Raising a lower bound with T1 and T2 operators, a few at a time: two C–O π bonds of CoF(CO)₂ with its Co–C5 bond stretched to 2.35 Å

CoF(CO)₂, trigonal planar at the metal, with its Co–C5 bond stretched from 1.79 to 2.35 Å. It lies in the xy plane. Bond lengths in Å: C3–O4 1.15. We keep 4 electrons in 4 localized RHF/def2-SVP orbitals, and freeze the other 60. Filled in the mean field: 1 = πz(C3–O4), 2 = π(C3–O4). Empty: 3 = πz*(C3–O4), 4 = π*(C3–O4).

Let a_p and b_p remove an up and a down electron from orbital p, and E_pq = a_p†a_q + b_p†b_q. Then H = Σ h_pq E_pq + ½ Σ (pq|rs) (E_pq E_rs − δ_qr E_ps) is defined by these rounded integrals, with h_pq = h_qp and (pq|rs) = (qp|rs) = (rs|pq). Any others are set to zero. That can drop small repulsion integrals, apart from their mean field, which we add to h. With that and the rounding, this H is only a model of the active space. Energies are in millihartree.
h11 = −2459, h22 = −2451, h33 = −1631, h44 = −1665, h13 = 298, h24 = 303
(11|11) = 652, (11|22) = 593, (11|33) = 501, (11|44) = 480, (22|22) = 645, (22|33) = 470, (22|44) = 513, (33|33) = 539, (33|44) = 501, (44|44) = 552
(12|12) = 28, (13|13) = 128, (14|14) = 13, (23|23) = 12, (24|24) = 135, (34|34) = 22
(11|13) = −115, (11|24) = −99, (22|13) = −95, (22|24) = −113, (33|13) = 24, (33|24) = 18, (44|13) = 13, (44|24) = 23
(12|14) = −9, (12|23) = −8, (12|34) = 16, (13|24) = 106, (14|23) = 12, (14|34) = 4, (23|34) = 4

E₀ is the lowest energy of this finite-basis H for 4 electrons with total spin 0. ⟨H⟩ is linear in the moments γ_pq = ⟨E_pq⟩ and Γ(pq|rs) = ⟨E_pq E_rs⟩ − δ_qr γ_ps, the spin-free one- and two-electron reduced density matrices (RDMs). As H is real, we can take the state to be real, with γ_pq = γ_qp and Γ(pq|rs) = Γ(rs|pq) = Γ(qp|sr). Minimizing ⟨H⟩ over all values of the moments that meet a chosen set of necessary conditions is a semidefinite program, and gives a lower bound (the variational 2-RDM method, or bootstrap).

Our operators are the excitations E_pq, the triplet excitations M_pq = √6 b_p†a_q, the singlet pairs S_pq = b_q a_p + b_p a_q, the triplet pairs T_pq = √6 a_q a_p, the hole pairs S† and T†, and c_p = √2 a_p and c†. The square roots only clear fractions. Averaging a state over all directions of its spin leaves γ and Γ unchanged, so we always do so, for trial states too. Then γ and Γ determine the averages of our operators' products, through ⟨a_p†a_q⟩ = γ_pq/2, ⟨a_p†b_r†b_s a_q⟩ = [2Γ(pq|rs) + Γ(ps|rq)]/6 and ⟨a_p†a_r†a_s a_q⟩ = [Γ(pq|rs) − Γ(ps|rq)]/6, and the same with a and b exchanged.

The N-representability conditions that we impose are:
- Sum rules, two for the number of electrons and one for the total spin: Σ γ_pp = 4, Σ_r Γ(pq|rr) = 3γ_pq and Σ_r Γ(pr|rq) = 0.
- The square O†O has ⟨O†O⟩ ≥ 0 for every real combination O of the operators in a chosen basis, so that their moment matrix ⟨A†B⟩ is positive semidefinite. It has a block for each type of operator, and the constant 1 counts as type E. Complete blocks give the P (S, T), Q (S†, T†) and G (E, M) conditions.

For a cubic operator O, the three-body terms cancel in the anticommutator {O†, O} = O†O + OO†, which we take as its square. So ⟨{O†, O}⟩ ≥ 0 is one more condition on the same moments (Erdahl). Cubic operators in the basis get blocks of their own, with entries ⟨{A†, B}⟩. The blocks Ec and Ma hold the products E_pq c_r (spin 1/2) and M_pq a_r (spin 3/2), and if complete they give the T2 condition. Sc and Ta hold S_pq c_r (spin 1/2) and T_pq a_r (spin 3/2), and give T1. Not all are independent, as S_pq c_r + S_qr c_p + S_rp c_q = 0. As in the T2′ condition, block Ec can also take linear operators L′ and L″, through ⟨(O + L′)†(O + L′) + (O + L″)(O + L″)†⟩ ≥ 0. We still write this as ⟨{O†, O}⟩, counting L′ and L″ among O's terms and marking them, as in c1′ and c1″.

This H is small enough to diagonalize, so we do that first. To make a trial state, we take the main kets of the exact lowest state, and optimize and round their amplitudes. This trial state, which we don't normalize, gives an upper bound. In its kets, pq creates the singlet pair a_p†b_q† + a_q†b_p†, and pp creates a_p†b_p†.
ψ = 500|11 22⟩ − 56|11 44⟩ − 52|22 33⟩ − 32|13 24⟩ + 14|11 24⟩ + 14|13 22⟩ + 11|13 44⟩ + 10|24 33⟩ + 8|12 34⟩ − 6|22 44⟩ − 5|11 33⟩ + 5|33 44⟩
Its energy is U ≈ −6264.713, and its correlation energy, counted from its first ket, is 58. The orbitals hold 1.95, 1.95, 0.05 and 0.05 electrons. By the gap we mean U minus the lower bound, and by a gain or loss a rise or fall of the lower bound. We also use E₀ to judge our progress and decide when to stop.

We start with every linear and quadratic operator in the basis. The bound is then −6265.970.

At each step we look for single operators or small groups that would rule out the current minimizer, and shortlist them, mainly by cheap estimates that use ψ. We try each candidate by solving again, and keep the one that raises the bound most per operator. Those that we show or work through are picked afterwards: the winner, and a sample that favours large gains and violations. Choices are made before rounding, and ties or very near ties are broken arbitrarily. Gains, losses and computed bounds follow from the rounded gaps, so a very small gain or loss shows as zero. Moments, matrix entries, weights and other diagnostics are each rounded from unrounded values, so they can disagree in the last digits, or show as zero when small. Numbers are computed in floating point unless they are called proved. Proved bounds are rounded outwards, and the windows between them come from the printed numbers, as do percentages. By the minimizer we mean the optimal moments, taken near their analytic centre if they aren't unique.

The dual solution is a certificate: it writes ⟨H⟩ as the bound plus nonnegative terms, such as weighted squares. A term's slack is its value in ψ, so the slacks add up to the gap and show where the bound, or ψ, falls short. In a tight certificate, an operator's square can therefore have a large weight only if the operator nearly annihilates ψ. A certificate's split into squares isn't unique, so squares that we quote in different places can come from different splits.

Step 1. The gap is 1.257. We try 24 candidates, and show 7.
Slack in each block or other part of the certificate, leaving out any that rounds to zero: E 1.15, M 0.07, S 0.01, S† 0.01, T 0.01, T† 0.01.
Terms with most slack, taking at most one from each block: the square of E24 + 0.97 E13 − 0.38 E11 + 1.39 + … with weight 185 has 1.05.
Gains from some candidates: M11a2, M31a2, M31a4 and M33a4 → 0.060; M21a2 and M32a4 → 0.002; M31a3 and M32a4 → 0.022; S13c4 and S44c2 → 0.002; S14c2, S22c1, S22c3 and S24c1 → 0.036; S33c1 and S44c1 → 0.001; S34c1 and S44c2 → 0.005.
A larger group can help where its members can't. So when progress is slow, we may also add many of a block's operators at once, and repeatedly drop those that the certificate needs least. Of the groups along the way that are small enough for one step (never over 14) and keep over 15% of the gain that the pruning starts with, we take the one that gains most per operator. Blocks that are hardly violated or lack fewer than four operators are left out. A dash means that the operators added gain too little to be worth pruning, or that pruning left no such group. In block Ec the pruning starts from only 64 of the missing operators.
block | lowest eigenvalue if complete | missing operators | gain from all | group left by pruning | its gain | per operator
Ec | −0.0053 | 72 | 1.134 | E11c1, E13c1, E13c3, E22c3, E23c4, E24c1, E24c3, E31c1, E33c1, E42c1, E42c3, E43c2, E44c1, E44c3 | 0.238 | 0.017
Ma | −0.0015 | 24 | 0.133 | M12a3, M13a4, M21a3, M31a4, M33a4 | 0.091 | 0.018
Sc | −0.0017 | 24 | 0.133 | S11c2, S11c4, S13c2, S22c4, S23c1, S33c2 | 0.098 | 0.016
We keep M12a3, M13a4, M21a3, M31a4 and M33a4.

Step 2. The gap is 1.166. We try 31 candidates, and show 6.
Gains from some candidates: M11a2 → 0.001; M12a4, M31a3 and M32a4 → 0.010; M22a4 → 0.007; M31a3 and M32a4 → 0.009; M41a3 → 0.009; S33c1 and S34c2 → 0.004.
We again add many operators at once and prune them. In block Ec the pruning starts from only 64 of the missing operators.
block | lowest eigenvalue if complete | missing operators | gain from all | group left by pruning | its gain | per operator
Ec | −0.0053 | 72 | 1.043 | E11c2, E12c3, E13c2, E13c4, E22c4, E24c4, E31c2, E31c4, E32c1, E33c4, E42c2, E42c4, E44c4, c4′ | 0.281 | 0.020
Ma | −0.0018 | 19 | 0.042 | M11a3, M12a4, M21a4, M23a4, M42a3, M43a4 | 0.030 | 0.0050
Sc | −0.0022 | 24 | 0.042 | S14c2, S22c1, S22c3, S23c4, S24c3, S33c1, S44c1, S44c3 | 0.037 | 0.0046
We keep E11c2, E12c3, E13c2, E13c4, E22c4, E24c4, E31c2, E31c4, E32c1, E33c4, E42c2, E42c4, E44c4 and c4′.

If a square averages to −v at the minimizer, forcing it up to zero should raise the bound by about kv²/2, where k is its stiffness. A new operator often gains more than that, since it allows other squares too. One extra solve gives the stiffness of every square: 1/k = gᵀ(∇²Φ)⁻¹g, where g is the gradient of that average with respect to the independent moments, and Φ = −μ Σ log det is the interior-point solver's barrier, summed over the blocks and scalar inequalities, at the central path's point with μ = gap/200.

Step 3. The gap is 0.885. We try 34 candidates, and show 10.
Slack by part: E 0.56, M 0.09, S 0.02, S† 0.02, Ec 0.15, Ma 0.05.
Terms with most slack: the square of E24 + 0.93 E13 − 0.43 E22 + 1.46 + … with weight 97 has 0.51; the square of c4′ + 0.9 E44c4 + 0.8 E33c4 + 0.72 E13c2 + … with weight 56 has 0.15.
The minimizer has Γ(12|12) = 0.0079 (0.0045 in ψ; coefficient 28 in ⟨H⟩, counting every term with this moment). For A = M21a3, B = M11a2, C = M31a4 and D = M12a3,
⟨{A†, A}⟩ = 3γ22 − 2Γ(11|22) + Γ(11|33) − Γ(12|21) − Γ(13|31) − 2Γ(22|33) − Γ(23|32) = 0.00407
⟨{A†, B}⟩ = −3Γ(12|32) = −0.00070, ⟨{B†, B}⟩ = 3γ11 − 3Γ(11|11) − Γ(11|22) − 2Γ(12|21) = 0.0507
⟨{A†, C}⟩ = −3Γ(23|43) = 0.0020, ⟨{B†, C}⟩ = −Γ(12|43) − 2Γ(13|42) = −0.0838, ⟨{C†, C}⟩ = 3γ33 − 2Γ(11|33) + Γ(11|44) − Γ(13|31) − Γ(14|41) − 2Γ(33|44) − Γ(34|43) = 0.1408
⟨{A†, D}⟩ = −3Γ(12|12) = −0.0237, ⟨{B†, D}⟩ = 3Γ(11|13) + Γ(12|23) − Γ(13|22) = 0.0042, ⟨{C†, D}⟩ = 0, ⟨{D†, D}⟩ = 3γ11 − 2Γ(11|22) − 2Γ(11|33) − Γ(12|21) − Γ(13|31) + Γ(22|33) − Γ(23|32) = 0.142
So O = A − 0.7B − 0.4C + 0.2D has ⟨{O†, O}⟩ = −0.0011, against 0.0024 in ψ.
Adding M11a2 would give the enlarged matrix the lowest eigenvalue −0.00091, whose eigenvector's square has stiffness 5500, which suggests a gain of 0.002. It gains 0.003.
Other candidates:
add | lowest eigenvector of the enlarged matrix | eigenvalue −v | eigenvector's square in ψ | k | kv²/2 | gain
E21c3 | 0.9 c4′ − 0.3 E44c4 − 0.3 E13c2 + 0.09 E21c3 + … | −0.00034 | 0.00016 | 170000 | 0.010 | 0.008
E23c1 | 0.8 c4′ − 0.3 E44c4 − 0.3 E33c4 + 0.2 E23c1 + … | −0.00039 | 0.00040 | 240000 | 0.018 | 0.015
E24c2 | 0.7 E44c4 + 0.5 E24c2 + 0.3 c4′ + 0.2 E22c4 + … | −0.00022 | 0.00068 | 220000 | 0.005 | 0.018
E41c1 | 0.8 c4′ + 0.3 E42c4 + 0.3 E44c4 + 0.024 E41c1 + … | −0.0010 | 0.00057 | 140000 | 0.070 | 0.103
c2′ | 0.6 E42c4 + 0.6 c2′ − 0.4 E31c4 − 0.3 E11c2 + … | −0.0012 | 0.00070 | 31000 | 0.022 | 0.022
M22a4, M41a3, M42a4 | 0.6 M41a3 + 0.5 M22a4 − 0.4 M33a4 − 0.4 M21a3 + … | −0.0036 | 0.0016 | 5000 | 0.032 | 0.080
M32a3 | 0.6 M33a4 + 0.5 M32a3 + 0.4 M31a4 − 0.4 M12a3 + … | −0.00069 | 0.00017 | 16000 | 0.004 | 0.004
M41a3 | 0.8 M41a3 − 0.5 M21a3 − 0.4 M33a4 + 0.1 M12a3 + … | −0.0023 | 0.0013 | 5400 | 0.014 | 0.015
M42a4 | 0.7 M42a4 − 0.5 M33a4 − 0.5 M21a3 − 0.2 M31a4 + … | −0.0016 | 0.0010 | 18000 | 0.023 | 0.035
We keep E41c1, which takes two electrons from πz(C3–O4) and puts one into π*(C3–O4).

Step 4. The gap is 0.782. We try 34 candidates, and show 7.
The minimizer has Γ(11|44) = 0.0753 (0.0731 in ψ) and Γ(33|44) = 0.0259 (0.0242 in ψ). For A = M41a3 and B = M31a4,
⟨{A†, A}⟩ = 3γ44 + Γ(11|33) − 2Γ(11|44) − Γ(13|31) − Γ(14|41) − 2Γ(33|44) − Γ(34|43) = 0.0003
⟨{A†, B}⟩ = −3Γ(34|34) = −0.018, ⟨{B†, B}⟩ = 3γ33 − 2Γ(11|33) + Γ(11|44) − Γ(13|31) − Γ(14|41) − 2Γ(33|44) − Γ(34|43) = 0.14
So O = A + 0.1B has ⟨{O†, O}⟩ = −0.0019, against 0.00009 in ψ.
Adding M41a3 would give eigenvalue −0.0029 and stiffness 8800, so we expect 0.037. It gains 0.043.
Other candidates:
add | eigenvector | −v | in ψ | k | kv²/2 | gain
E14c3 | 0.5 E44c4 + 0.5 E33c4 − 0.4 c4′ − 0.006 E14c3 + … | −0.00011 | 0.00039 | 220000 | 0.001 | 0.006
E32c3 | 0.7 c4′ + 0.4 E31c4 + 0.3 E44c4 + 0.3 E32c3 + … | −0.0011 | 0.0018 | 64000 | 0.039 | 0.068
E32c3, E34c1 | 0.6 E32c3 + 0.4 E44c4 + 0.3 E31c4 + 0.3 E33c4 + … | −0.0033 | 0.0010 | 34000 | 0.19 | 0.154
M11a4 | 0.8 M11a4 + 0.6 M33a4 + 0.3 M12a3 + 0.1 M21a3 + … | −0.00061 | 0.00040 | 200000 | 0.037 | 0.046
M42a4 | 0.6 M42a4 − 0.6 M33a4 − 0.4 M21a3 + 0.2 M12a3 + … | −0.0019 | 0.00086 | 14000 | 0.025 | 0.040
S33c2, S44c2 | S44c2 − 0.1 S33c2 | −0.0025 | 0.00025 | 7700 | 0.024 | 0.026
We keep E32c3 and E34c1. Since E34c1 takes an electron from the nearly empty π*(C3–O4), and its adjoint takes an electron from the nearly empty πz*(C3–O4), both nearly annihilate ψ, and its square averages to only 0.13 there.

Step 5. The gap is 0.628. We try 32 candidates, and show 8.
Slack by part: E 0.42, M 0.02, S 0.02, S† 0.01, T 0.01, Ec 0.13, Ma 0.02.
Terms with most slack: the square of E13 + 0.95 E24 − 0.42 E22 + 1.48 + … with weight 75 has 0.40; the square of c4′ + 0.89 E44c4 + 0.77 E33c4 + 0.71 E42c4 + … with weight 68 has 0.13.
For A = M22a4 and B = M33a4,
⟨{A†, A}⟩ = 3γ22 − 3Γ(22|22) − Γ(22|44) − 2Γ(24|42) = 0.0015
⟨{A†, B}⟩ = −Γ(22|33) − 2Γ(23|32) = 0.0124, ⟨{B†, B}⟩ = 3γ33 − 3Γ(33|33) − Γ(33|44) − 2Γ(34|43) = 0.052
So O = A − 0.2B has ⟨{O†, O}⟩ = −0.0014, against 0.00041 in ψ.
Adding M22a4 would give eigenvalue −0.0020 and stiffness 14000, so we expect 0.028. It gains 0.034.
Other candidates:
add | eigenvector | −v | in ψ | k | kv²/2 | gain
E21c3, E23c1, E41c3 | 0.7 E23c1 − 0.4 E21c3 − 0.4 E32c3 − 0.2 E41c3 + … | −0.0022 | 0.00069 | 21000 | 0.051 | 0.127
E23c1 | 0.5 E44c4 + 0.4 E33c4 + 0.4 E32c3 − 0.3 E23c1 + … | −0.00067 | 0.00038 | 120000 | 0.027 | 0.043
E43c3 | 0.6 E44c4 + 0.5 E33c4 + 0.4 E13c2 + 0.1 E43c3 + … | −0.00045 | 0.00028 | 210000 | 0.021 | 0.044
M11a2, M22a4, M42a4 | 0.8 M22a4 + 0.4 M42a4 − 0.3 M33a4 + 0.2 M11a2 + … | −0.0032 | 0.00034 | 11000 | 0.056 | 0.074
M11a4 | 0.8 M33a4 + 0.5 M11a4 + 0.3 M21a3 + 0.03 M31a4 + … | −0.00083 | 0.000047 | 88000 | 0.030 | 0.034
M11a4, M22a4, M42a4 | 0.7 M22a4 + 0.5 M42a4 − 0.4 M33a4 − 0.3 M11a4 + … | −0.0034 | 0.00012 | 8600 | 0.050 | 0.073
M41a3 | 0.8 M41a3 − 0.5 M21a3 + 0.2 M33a4 − 0.2 M12a3 + … | −0.0024 | 0.00021 | 5200 | 0.015 | 0.019
We keep E43c3, which takes two electrons from πz*(C3–O4) and puts one into π*(C3–O4). Since E43c3 takes an electron from the nearly empty πz*(C3–O4), and its adjoint takes an electron from the nearly empty π*(C3–O4), both nearly annihilate ψ, and its square averages to only 0.047 there.

Step 6. The gap is 0.584. We try 32 candidates, and show 9.
For A = M21a3, B = M11a2, C = M31a4 and D = M12a3,
⟨{A†, A}⟩ = 3γ22 − 2Γ(11|22) + Γ(11|33) − Γ(12|21) − Γ(13|31) − 2Γ(22|33) − Γ(23|32) = 0.00230
⟨{A†, B}⟩ = −3Γ(12|32) = −0.00012, ⟨{B†, B}⟩ = 3γ11 − 3Γ(11|11) − Γ(11|22) − 2Γ(12|21) = 0.05167
⟨{A†, C}⟩ = −3Γ(23|43) = 0.00127, ⟨{B†, C}⟩ = −Γ(12|43) − 2Γ(13|42) = −0.08556, ⟨{C†, C}⟩ = 3γ33 − 2Γ(11|33) + Γ(11|44) − Γ(13|31) − Γ(14|41) − 2Γ(33|44) − Γ(34|43) = 0.1451
⟨{A†, D}⟩ = −3Γ(12|12) = −0.0168, ⟨{B†, D}⟩ = 3Γ(11|13) + Γ(12|23) − Γ(13|22) = 0.0036, ⟨{C†, D}⟩ = 0, ⟨{D†, D}⟩ = 3γ11 − 2Γ(11|22) − 2Γ(11|33) − Γ(12|21) − Γ(13|31) + Γ(22|33) − Γ(23|32) = 0.147
So O = A − 0.7B − 0.4C + 0.13D has ⟨{O†, O}⟩ = −0.00047, against 0.0010 in ψ.
Adding M11a2 would give eigenvalue −0.00052 and stiffness 4000, so we expect 0.001. It gains 0.001.
Other candidates:
add | eigenvector | −v | in ψ | k | kv²/2 | gain
E21c3, E41c3, E43c1 | 0.7 E41c3 + 0.3 E21c3 − 0.3 E43c1 + 0.2 c4′ + … | −0.0040 | 0.00064 | 13000 | 0.10 | 0.114
E22c2 | 0.5 E42c4 − 0.5 c4′ + 0.4 E32c3 + 0.3 E22c2 + … | −0.00060 | 0.00041 | 130000 | 0.023 | 0.029
E41c3 | 0.5 c4′ + 0.4 E41c3 + 0.4 E44c4 + 0.3 E32c3 + … | −0.0017 | 0.0018 | 9700 | 0.014 | 0.032
E41c3, E43c1 | 0.8 E41c3 − 0.3 E43c1 + 0.3 c4′ + 0.3 E44c4 + … | −0.0034 | 0.00065 | 8500 | 0.049 | 0.080
M11a4 | 0.8 M33a4 + 0.5 M11a4 + 0.3 M21a3 + 0.03 M31a4 + … | −0.0011 | 0.00002 | 93000 | 0.056 | 0.049
M22a4 | 0.9 M22a4 − 0.4 M33a4 − 0.2 M21a3 + 0.09 M12a3 + … | −0.0027 | 0.00006 | 14000 | 0.051 | 0.049
M41a3 | 0.8 M41a3 + 0.5 M33a4 − 0.2 M12a3 + 0.1 M31a4 + … | −0.0041 | 0.00058 | 4000 | 0.034 | 0.037
S11c3, S23c4, S33c1 | 0.7 S33c1 + 0.5 S11c3 + 0.5 S23c4 | −0.0043 | 0.0011 | 7000 | 0.065 | 0.068
We keep M11a4, which takes two electrons from πz(C3–O4) and π*(C3–O4) and puts one into πz(C3–O4). The new certificate has M11a4 in the square of M33a4 + 0.85 M11a4 + 0.12 M21a3 + 0.05 M12a3 + …, with weight 44.

Step 7. The gap is 0.535. We try 30 candidates, and show 7.
The minimizer has Γ(44|44) = 0.0290 (0.0262 in ψ) and Γ(14|43) = 0.0092 (0.0105 in ψ; coefficient 8 in ⟨H⟩). For A = M11a4, B = M42a4, C = M12a3 and D = M13a4,
⟨{A†, A}⟩ = 3γ11 − 3Γ(11|11) − Γ(11|44) − 2Γ(14|41) = 0.0770
⟨{A†, B}⟩ = −Γ(11|24) − 2Γ(12|41) = 0.0011, ⟨{B†, B}⟩ = 3γ44 − Γ(22|44) − 2Γ(24|42) − 3Γ(44|44) = 0.0033
⟨{A†, C}⟩ = Γ(12|43) − Γ(13|42) = −0.1053, ⟨{B†, C}⟩ = −Γ(13|44) − 2Γ(14|43) = 0.0022, ⟨{C†, C}⟩ = 3γ11 − 2Γ(11|22) − 2Γ(11|33) − Γ(12|21) − Γ(13|31) + Γ(22|33) − Γ(23|32) = 0.1473
⟨{A†, D}⟩ = −3Γ(11|13) + Γ(13|44) − Γ(14|43) = −0.159, ⟨{B†, D}⟩ = −Γ(13|24) − 2Γ(14|23) = 0.094, ⟨{C†, D}⟩ = 2Γ(11|24) + Γ(12|41) + Γ(23|34) − Γ(24|33) = 0.146, ⟨{D†, D}⟩ = 3γ11 − 2Γ(11|33) − 2Γ(11|44) − Γ(13|31) − Γ(14|41) + Γ(33|44) − Γ(34|43) = 5.72
So O = A − B + 0.7C + 0.03D has ⟨{O†, O}⟩ = −0.0041, against 0.00080 in ψ.
Adding M42a4 would give eigenvalue −0.0021 and stiffness 14000, so we expect 0.031. It gains 0.031.
Other candidates:
add | eigenvector | −v | in ψ | k | kv²/2 | gain
E22c2 | 0.6 E42c4 − 0.5 c4′ + 0.3 E22c2 + 0.3 E44c4 + … | −0.00089 | 0.00057 | 120000 | 0.048 | 0.041
E33c2 | 0.6 E31c4 − 0.5 E42c4 − 0.4 E33c2 − 0.3 E32c3 + … | −0.00061 | 0.00077 | 51000 | 0.009 | 0.012
c2′ | 0.6 E42c4 + 0.5 c2′ + 0.4 E44c4 − 0.3 E31c4 + … | −0.00081 | 0.00092 | 60000 | 0.020 | 0.027
c2″ | 0.6 E44c4 − 0.5 c2″ + 0.4 E33c4 + 0.3 E42c4 + … | −0.00031 | 0.00049 | 210000 | 0.010 | 0.021
M41a3 | 0.8 M41a3 + 0.5 M33a4 − 0.3 M12a3 − 0.2 M21a3 + … | −0.0032 | 0.00058 | 3600 | 0.018 | 0.064
S11c3, S23c4, S33c1 | 0.7 S33c1 + 0.6 S11c3 + 0.5 S23c4 | −0.0041 | 0.0010 | 6400 | 0.054 | 0.049
We keep M41a3, which takes two electrons from πz(C3–O4) and πz*(C3–O4) and puts one into π*(C3–O4).

Step 8. The gap is 0.471. We try 28 candidates, and show 4.
Gains from some candidates: E21c3 and c2′ → 0.033; E22c2 → 0.015; c2′ → 0.014; M11a2 → 0.014.
We again try pruning whole blocks.
block | lowest eigenvalue if complete | missing operators | gain from all | group left by pruning | its gain | per operator
Ec | −0.0058 | 54 | 0.348 | – | – | –
Ma | −0.0050 | 17 | 0.087 | M12a4, M21a4, M23a4, M32a4, M42a4, M43a4 | 0.053 | 0.0088
Sc | −0.0060 | 24 | 0.087 | S11c3, S14c2, S22c1, S22c3, S23c4, S24c1, S33c1, S34c2 | 0.058 | 0.0073
We keep E21c3 and c2′.

Step 9. The gap is 0.438. We try 27 candidates, and show 10.
Terms with most slack: the square of E13 + 0.6 E24 − 0.32 E22 + 1.1 + … with weight 88 has 0.31; the square of c4′ + 0.74 E44c4 + 0.69 E33c4 + 0.55 E13c2 + … with weight 93 has 0.07.
The minimizer has Γ(11|33) = 0.0223 (0.0233 in ψ). For A = M21a3, B = M33a4, C = M32a3 and D = M13a4,
⟨{A†, A}⟩ = 3γ22 − 2Γ(11|22) + Γ(11|33) − Γ(12|21) − Γ(13|31) − 2Γ(22|33) − Γ(23|32) = 0.00156
⟨{A†, B}⟩ = Γ(12|34) + 2Γ(14|32) = −0.00828, ⟨{B†, B}⟩ = 3γ33 − 3Γ(33|33) − Γ(33|44) − 2Γ(34|43) = 0.0520
⟨{A†, C}⟩ = −3Γ(12|32) = 0.00045, ⟨{B†, C}⟩ = 2Γ(23|34) + Γ(24|33) = 0.0002, ⟨{C†, C}⟩ = 3γ33 − Γ(22|33) − 2Γ(23|32) − 3Γ(33|33) = 0.077
⟨{A†, D}⟩ = 3Γ(12|14) = 0.0029, ⟨{B†, D}⟩ = 3γ13 − 3Γ(13|33) − 2Γ(13|44) − Γ(14|43) = 0.158, ⟨{C†, D}⟩ = 2Γ(13|24) + Γ(14|23) = −0.456, ⟨{D†, D}⟩ = 3γ11 − 2Γ(11|33) − 2Γ(11|44) − Γ(13|31) − Γ(14|41) + Γ(33|44) − Γ(34|43) = 5.72
So O = A + 0.2B − 0.08C − 0.012D has ⟨{O†, O}⟩ = −0.00014, against 0.000069 in ψ.
Adding M32a3 would give eigenvalue −0.00062 and stiffness 11000, so we expect 0.002. It gains 0.004.
Other candidates:
add | eigenvector | −v | in ψ | k | kv²/2 | gain
E11c4 | 0.6 E33c4 + 0.4 E42c4 + 0.4 c4′ + 0.3 E11c4 + … | −0.00048 | 0.00040 | 40000 | 0.005 | 0.009
E12c1 | 0.5 E31c4 − 0.4 E42c4 + 0.4 E12c1 + 0.3 E11c2 + … | −0.00014 | 0.00064 | 71000 | 0.001 | 0.002
E12c1, E14c1, E14c3 | 0.5 E14c1 − 0.5 E42c4 + 0.4 E12c1 − 0.3 E33c4 + … | −0.0010 | 0.00045 | 25000 | 0.013 | 0.023
E14c1 | 0.5 E42c4 − 0.4 E14c1 + 0.4 E33c4 + 0.3 c2′ + … | −0.00058 | 0.00077 | 46000 | 0.008 | 0.014
E22c2 | 0.6 c4′ − 0.5 E42c4 − 0.4 E44c4 − 0.3 E22c2 + … | −0.000055 | 0.00051 | 250000 | <0.001 | 0.002
E34c3 | 0.5 E34c3 + 0.4 E42c4 + 0.4 E12c3 − 0.4 E31c4 + … | −0.00041 | 0.00063 | 15000 | 0.001 | 0.007
E43c1 | 0.6 E32c3 + 0.4 c2′ + 0.4 E21c3 + 0.09 E43c1 + … | −0.000086 | 0.00040 | 26000 | <0.001 | 0.001
M11a2, M31a2, M42a4 | 0.8 M42a4 − 0.4 M11a4 + 0.4 M11a2 − 0.3 M12a3 + … | −0.0017 | 0.00016 | 5800 | 0.008 | 0.018
M42a4 | 0.9 M42a4 − 0.3 M11a4 − 0.3 M12a3 + 0.2 M21a3 + … | −0.0010 | 0.00017 | 14000 | 0.007 | 0.009
We keep E14c1, which takes two electrons from πz(C3–O4) and π*(C3–O4) and puts one into πz(C3–O4).

Step 10. The gap is 0.424. We try 36 candidates, and show 6.
Slack by part: E 0.299, M 0.014, S 0.004, S† 0.004, Ec 0.099, Ma 0.004.
add | eigenvector | −v | in ψ | k | kv²/2 | gain
E23c3 | 0.6 E21c3 + 0.4 E43c3 + 0.3 c2′ + 0.01 E23c3 + … | −0.00013 | 0.00025 | 56000 | <0.001 | 0.002
E24c2 | 0.6 E44c4 + 0.4 E24c2 + 0.3 E32c3 + 0.3 E21c3 + … | −0.00026 | 0.00023 | 89000 | 0.003 | 0.008
E24c2, E41c3, E43c1 | 0.6 E41c3 + 0.5 E21c3 + 0.4 E43c3 − 0.3 E43c1 + … | −0.0010 | 0.00024 | 14000 | 0.007 | 0.016
M32a3 | 0.8 M21a3 + 0.4 M33a4 − 0.4 M32a3 − 0.2 M31a4 + … | −0.00058 | 0.00022 | 13000 | 0.002 | 0.004
M42a4 | 0.8 M42a4 − 0.3 M11a4 + 0.3 M21a3 − 0.3 M12a3 + … | −0.00074 | 0.00014 | 16000 | 0.004 | 0.009
S23c4, S33c1, S44c3 | 0.9 S33c1 + 0.4 S23c4 − 0.006 S44c3 | −0.00014 | 0.00016 | 43000 | <0.001 | 0.000
We keep M42a4, which takes two electrons from π(C3–O4) and π*(C3–O4) and puts one into π*(C3–O4).

With 29 operators added, the bound is −6265.128 and the gap is 0.415. We stop here, after trying two more steps and undoing them, because they gain little per operator. The first one's best candidate, M31a2, would gain only 0.006. Adding many operators at once and pruning them gives no better small group.

To judge what completing one block would gain, we can add up kv²/2 over the negative eigenvectors that it would have at the last minimizer:
block | lowest eigenvalue | Σ kv²/2 | gain
Ec | −0.0043 | 0.38 | 0.292
Ma | −0.0013 | 0.024 | 0.040
Sc | −0.0014 | 0.025 | 0.040
Ta | 0 | 0 | 0.000
Completing every cubic block would leave a gap of 0.123.

To see which of the first 9 choices still matter, we take each out of the final basis in turn:
operators | gain when added | loss if removed now
M12a3, M13a4, M21a3, M31a4, M33a4 | 0.091 | 0.087
E11c2, E12c3, E13c2, E13c4, E22c4, E24c4, E31c2, E31c4, E32c1, E33c4, E42c2, E42c4, E44c4, c4′ | 0.281 | 0.737
E41c1 | 0.103 | 0.194
E32c3, E34c1 | 0.154 | 0.159
E43c3 | 0.044 | 0.020
M11a4 | 0.049 | 0.043
M41a3 | 0.064 | 0.034
E21c3, c2′ | 0.033 | 0.045
E14c1 | 0.014 | 0.014

The sum-of-squares certificate for the conditions that we chose, rounded to rational numbers and verified in exact arithmetic, proves E₀ ≥ −6265.128. These are some of its main squares:
weight | operator | slack
78 | E13 + 0.67 E24 − 0.3 E11 + 1.06 + … | 0.299
30 | S11† − 0.33 S13† + 0.1 S33† − 0.06 S24† + … | 0.005
91 | c4′ + 0.59 E44c4 + 0.55 E33c4 + 0.44 E13c2 + … | 0.050
58 | M33a4 + 0.89 M11a4 + 0.48 M41a3 + 0.2 M21a3 + … | 0.004
35 | E44c4 + 0.91 E33c4 + 0.89 E42c4 + 0.76 E13c2 + … | 0.044
32 | M21a3 + 0.53 M42a4 − 0.26 M11a4 − 0.08 M12a3 + … | 0.002
To see why S11† and S33† go together, note that S11†|22 33⟩ = S33†|11 22⟩. These kets have amplitudes −52 and 500 in ψ, so they cancel in S11† + 0.1 S33†. Its square averages to 0.0046 in ψ, against 0.045 for S11† alone.

With the trial state, we have proved −6265.128 ≤ E₀ ≤ −6264.712, a window of 0.416, or 0.72% of ψ's correlation energy. Our earlier diagonalization gave E₀ ≈ −6264.720, so the lower bound is off by 0.408 and the upper by 0.008.